14 spin-polarized electrons on Haldane's sphere at 2l = 36 with V₁ and V₃ repulsion

N = 14 spin-polarized electrons share the 37 orbitals of one Landau level on a sphere, a finite shell with l = 18. That is one flux quantum below the value 2l = (5/2) N + 2 of the conjugate Read–Rezayi ν = 2/5 state. With n_m the number of pairs of angular momentum 2l − m (m odd), and Haldane's pseudopotentials V_m as coefficients,
H = n₁ + 0.25 n₃.
Bound the ground-state energy E.

Bounds are rounded outwards (lower ones down, upper ones up), and the certificate's constant down. Gaps come from the printed numbers.

The 18 numbers n_m ≥ 0 sum to 91. Spread evenly over the pair states they give 11.99, the mean energy of all 6.1×10⁹ states. The occupations 1000000111111000000000001111110000001 of the L_z orbitals give E ≤ 6.93. An unrestricted determinant (0.4 s) gives E ≤ 6.09. Gaps to the best upper bound are given as shares of the 5.90 gained below that mean.

Minimizing ⟨H⟩ over mean n_m, under conditions that every state obeys, bounds E from below. The rank-k density multipole has the square G_k = 14 + 2 Σ R_k(m) n_m ≥ 0, where the 6j symbol in R_k(m) = 37(−1)^m{18 18 36−m; 18 18 k} makes it a polynomial in x = (36 − m)(37 − m)/684 − 1: R₁ = x, R₂ = (684 x² + x − 228)/455.
The G_k with k ≤ 3 leave the bound at the trivial 0.
With G₁, …, G₄ alone, the minimum 1.86 has n₃ ≈ 7.48, n₅ ≈ 32.16, n₁₅ ≈ 12.26, n₁₇ ≈ 30.21 and n₃₅ ≈ 8.89, where R₄ ≈ −0.435, −0.218, 0.035, −0.191, 0.971 and G₁ = G₂ = G₃ = G₄ = 0. Dually, with rounded multipliers, every V_m ≥ 0.1325 + 0.3979 R₁ + 0.4906 R₂ + 0.3962 R₃ + 0.1721 R₄, and Σ R_k n_m ≥ −7, so E ≥ 91·0.1325 − 7·1.4568 ≥ 1.85.
With G₁, …, G₅ alone, the minimum 2.42 has n₃ ≈ 9.71, n₅ ≈ 27.72, n₁₃ ≈ 5.45, n₁₅ ≈ 31.61, n₂₇ ≈ 15.33 and n₂₉ ≈ 1.17, where R₅ ≈ −0.279, 0.176, −0.298, −0.343, 0.220, −0.080 and G₁ = G₂ = G₃ = G₄ = G₅ = 0. Dually, again with rounded multipliers, every V_m ≥ 0.1761 + 0.4746 R₁ + 0.5958 R₂ + 0.5028 R₃ + 0.2847 R₄ + 0.0852 R₅, so E ≥ 91·0.1761 − 7·1.9431 ≥ 2.42.
With G₁, …, G₈ alone, the minimum 2.46 has n₃ ≈ 9.85, n₅ ≈ 27.39, n₁₃ ≈ 8.64, n₁₅ ≈ 27.30, n₂₅ ≈ 11.36, n₂₇ ≈ 3.86 and n₃₅ ≈ 2.60, where R₈ ≈ 0.339, −0.145, 0.012, −0.260, −0.034, −0.344, 0.895 and G₁ = G₂ = G₃ = G₄ = G₅ = G₈ = 0.
With G₁, …, G₁₀ alone, the minimum 2.48 has n₃ ≈ 9.96, n₅ ≈ 27.12, n₁₃ ≈ 12.51, n₁₅ ≈ 20.94, n₂₁ ≈ 7.42, n₂₃ ≈ 2.42, n₂₉ ≈ 10.09 and n₃₁ ≈ 0.547, where R₉ ≈ 0.232, −0.292, −0.268, −0.041, −0.100, −0.318, 0.416, 0.220 and G₁ = G₂ = G₃ = G₄ = G₅ = G₈ = G₉ = 0.
Each row gives the bound, and the multipole that its minimum violates most, both from unrounded n_m.
conditions | E ≥ | gap | worst multipole | time
G_k, k ≤ 3 | 0.00 | 103% | G₄ = −37 | <1 ms
G_k, k ≤ 4 | 1.86 | 72% | G₁₇ = −21 | 1 ms
G_k, k ≤ 5 | 2.42 | 62% | G₈ = −15 | 2 ms
G_k, k ≤ 6 | 2.42 | 62% | G₈ = −15 | 2 ms
G_k, k ≤ 8 | 2.46 | 62% | G₉ = −11 | 3 ms
G_k, k ≤ 10 | 2.48 | 61% | G₁₅ = −10 | 4 ms
G_k, k ≤ 12 | 2.48 | 61% | G₁₅ = −10 | 10 ms
G_k, k ≤ 16 | 2.49 | 61% | G₁₇ = −11 | 30 ms
G_k, k ≤ 20 | 2.57 | 60% | G₂₈ = −3.0 | 30 ms
G_k, k ≤ 28 | 2.57 | 60% | G₂₉ = −0.35 | 60 ms
G_k, k ≤ 36 | 2.57 | 60% | all ≥ 0 | 0.1 s

A rounded certificate for the full linear program subtracts
0.2136 G₁ + 0.2523 G₂ + 0.2005 G₃ + 0.1071 G₄ + 0.0307 G₅ + 0.0107 G₁₅ + 0.0216 G₁₆ + 0.0262 G₁₇ + 0.0219 G₁₈ + 0.0116 G₁₉ + 0.0011 G₂₈ + 0.0021 G₂₉
from H, leaving the constant −12.5916 and pair energies ≥ 0.1666. So E ≥ 91·0.1666 − 12.5916 ≥ 2.56. The best trial state's excess of 3.53 over that sits, by unrounded values, in G₃ (22%), G₄ (18%), G₂ (15%), n₁ (11%), G₅ (7%) and G₁₇ (5%), with the other 22% in smaller terms. The unrounded certificate, which isn't printed, proves the stronger 2.57.

For cubic O, O†O + OO† has no three-body part, so it constrains the n_m too. Its positivity for O = a†a†a† (T1: 49 blocks up to 6×6, 0.2 s) gives 3.06 (gap 51%). Adding O = a†a†a (T2: 53 blocks up to 18×18, 0.4 s) gives 4.12 (gap 33%). In all, 4.12 ≤ E ≤ 6.09, with the lower bound from the run with T2, whose own certificate isn't printed.

The mean n_m for m ≤ 19 at each optimum, and the structure factor from all the unrounded n_m (uncertified):
m | x | spread evenly | linear program | + T1, T2 | best trial
1 | 0.84 | 9.70 | 0 | 0.18 | 3.22
3 | 0.64 | 9.15 | 10.32 | 15.78 | 11.45
5 | 0.45 | 8.61 | 25.75 | 12.14 | 12.42
7 | 0.27 | 8.06 | 1.24 | 5.81 | 7.42
9 | 0.11 | 7.52 | 0 | 4.88 | 5.09
11 | −0.05 | 6.97 | 2.74 | 6.78 | 6.22
13 | −0.19 | 6.42 | 6.94 | 8.60 | 7.78
15 | −0.32 | 5.88 | 19.71 | 7.60 | 7.81
17 | −0.44 | 5.33 | 7.16 | 6.18 | 6.50
19 | −0.55 | 4.78 | 0 | 4.43 | 4.86
G_k/14 for k = 1, …, 12, linear program: 0, 0, 0, 0, 0, 2.58, 2.94, 0.04, 0.09, 1.13, 0.93, 0.76.
+ T1, T2: 0.00, 0.03, 0.09, 0.20, 0.44, 1.47, 1.99, 1.29, 1.06, 0.92, 0.79, 0.65.
Best trial: 0.05, 0.15, 0.28, 0.42, 0.55, 1.43, 1.48, 0.81, 0.85, 0.84, 0.83, 0.76.

Adding ⟨H⟩ ≤ 6.09 and extremizing each quantity proves that every ground state has ⟨n₁⟩ ≤ 5.55, 2.17 ≤ ⟨n₃⟩ ≤ 20.19, 2.41 ≤ ⟨G₇⟩ ≤ 42.01 and G₁ ≤ 8.48. As L(L + 1) = 342 G₁, its angular momentum is L ≤ 53, out of a possible 161.